The spectral gap from a supersymmetric partner

(a) On the line let W = −(1/4) tanh³x + 4 tanh x − 3/4 and H₋ = −d²/dx² + W² − W′. Bound the gap Δ above its ground state.
(b) As in (a), with W = −(1/4) tanh³x + 6 tanh x − 3/4.

Bounds are rounded outwards (lower ones down, upper ones up). Percentages come from the rounded numbers as printed.

(a) With Q = d/dx + W, H₋ = Q†Q annihilates the normalizable exp(−∫W). QQ† has the same spectrum without that zero, so Δ is the lowest level of H = QQ† = −d²/dx² + V, with V = W² + W′. Put t = tanh x ∈ (−1, 1), so that t′ = 1 − t² and V = t⁶/16 − 5t⁴/4 + 3t³/8 + 45t²/4 − 6t + 73/16, which tends to 81/4 on the left and 9 on the right.

The Bakry–Émery bound Δ ≥ inf 2W′ says nothing, as 2W′ = 3t⁴/2 − 19t²/2 + 8 gets down to 0.

For real w(x), integrating ‖ψ′ + wψ‖² by parts gives H = A†A + U, with A = d/dx + w and U = V + w′ − w². As A†A ≥ 0, Δ ≥ inf U, and a number lies under U if the difference can be written with no negative term.

With w = at, U = t⁶/16 − 5t⁴/4 + 3t³/8 + (−a² − a + 45/4)t² − 6t + a + 73/16, and inf U is largest near a = 1.71. For w = 3t/2,
  w′ = 3/2 − 3t²/2 and w² = 9t²/4
  U = t⁶/16 − 5t⁴/4 + 3t³/8 + 15t²/2 − 6t + 97/16
  U − 19/4 = (t − 1/2)²[(1/16)t²(t + 1/2)² + (1 − t)(39t/32 + 33/16) + 1221/448] + (3887/1792)(t − 3/13)² ≥ 0
so Δ ≥ 19/4 = 4.75.

With w = bt + a, U = t⁶/16 − 5t⁴/4 + 3t³/8 + (−b² − b + 45/4)t² − (2ab + 6)t − a² + b + 73/16, and inf U is largest near a = −1.03 and b = 2.71. For w = 107t/40 − 1,
  w′ = 107/40 − 107t²/40 and w² = 11449t²/1600 − 107t/20 + 1
  U = t⁶/16 − 5t⁴/4 + 3t³/8 + 2271t²/1600 − 13t/20 + 499/80
  U − 123/20 = (t − 1/5)²[(1 − t)[(t + 1)[(1 − t)(t/16 + 7/80) + 437/400] + 49/500] + 27/1600] + (1/8)(t − 1/2)² + (891/200000 − 213t/100000) ≥ 0
so Δ ≥ 123/20 = 6.15.

No orthogonality is needed for an upper bound on the partner. Take ψ = φ = e^x·(sech x)^(8/3), so that ψ′/φ = 1 − 8t/3. Averaging over the normalized φ², (n + 16/3)⟨tⁿ⁺¹⟩ = n⟨tⁿ⁻¹⟩ + 2⟨tⁿ⟩, so ⟨t⟩ = 3/8, ⟨t²⟩ = 21/76, ⟨t³⟩ = 27/152, ⟨t⁴⟩ = 27/190 and ⟨t⁶⟩ = 1053/11780. Then
  kinetic = ⟨64t²/9 − 16t/3 + 1⟩ = 112/57 − 2 + 1 = 55/57
  potential = ⟨t⁶/16 − 5t⁴/4 + 3t³/8 + 45t²/4 − 6t + 73/16⟩ = 1053/188480 − 27/152 + 81/1216 + 945/304 − 9/4 + 73/16 = 31309/5890
and Δ ≤ 55/57 + 31309/5890 < 6.2806.

So 6.1500 ≤ Δ ≤ 6.2806, a gap of 2.1% of Δ itself. Numerically (uncertified) Δ ≈ 6.27885. On the same scale the lower bounds 4.7500 and 6.1500 miss it by 24% and 2.1%, and the upper by 0.028%.

(b) Put t = tanh x ∈ (−1, 1), so that t′ = 1 − t² and V = t⁶/16 − 9t⁴/4 + 3t³/8 + 117t²/4 − 9t + 105/16, which tends to 169/4 on the left and 25 on the right.

The Bakry–Émery bound Δ ≥ inf 2W′ says nothing, as 2W′ = 3t⁴/2 − 27t²/2 + 12 gets down to 0.

With w = at, U = t⁶/16 − 9t⁴/4 + 3t³/8 + (−a² − a + 117/4)t² − 9t + a + 105/16, and inf U is largest near a = 3.54. For w = 3t,
  w′ = 3 − 3t² and w² = 9t²
  U = t⁶/16 − 9t⁴/4 + 3t³/8 + 69t²/4 − 9t + 153/16
  U − 1801/216 = (t − 1/3)²[(1/16)t²(t + 1/3)² + (1 − t)(161t/72 + 181/54) + 3995/1296] + (743/72)(t − 2/9)² ≥ 0
so Δ ≥ 1801/216 > 8.337.

Take ψ = φ = e^x·sech⁵x, so that ψ′/φ = 1 − 5t. Averaging over the normalized φ², (n + 10)⟨tⁿ⁺¹⟩ = n⟨tⁿ⁻¹⟩ + 2⟨tⁿ⟩, so ⟨t⟩ = 1/5, ⟨t²⟩ = 7/55, ⟨t³⟩ = 3/55, ⟨t⁴⟩ = 27/715 and ⟨t⁶⟩ = 1/65. Then
  kinetic = ⟨25t² − 10t + 1⟩ = 35/11 − 2 + 1 = 24/11
  potential = ⟨t⁶/16 − 9t⁴/4 + 3t³/8 + 117t²/4 − 9t + 105/16⟩ = 1/1040 − 243/2860 + 9/440 + 819/220 − 9/5 + 105/16 = 12043/1430
and Δ ≤ 24/11 + 12043/1430 = 15163/1430 < 10.604.

So 8.337 ≤ Δ ≤ 10.604, a gap of 21% of Δ itself. Numerically (uncertified) Δ ≈ 10.5987. On the same scale the lower bound misses it by 21%, and the upper by 0.050%.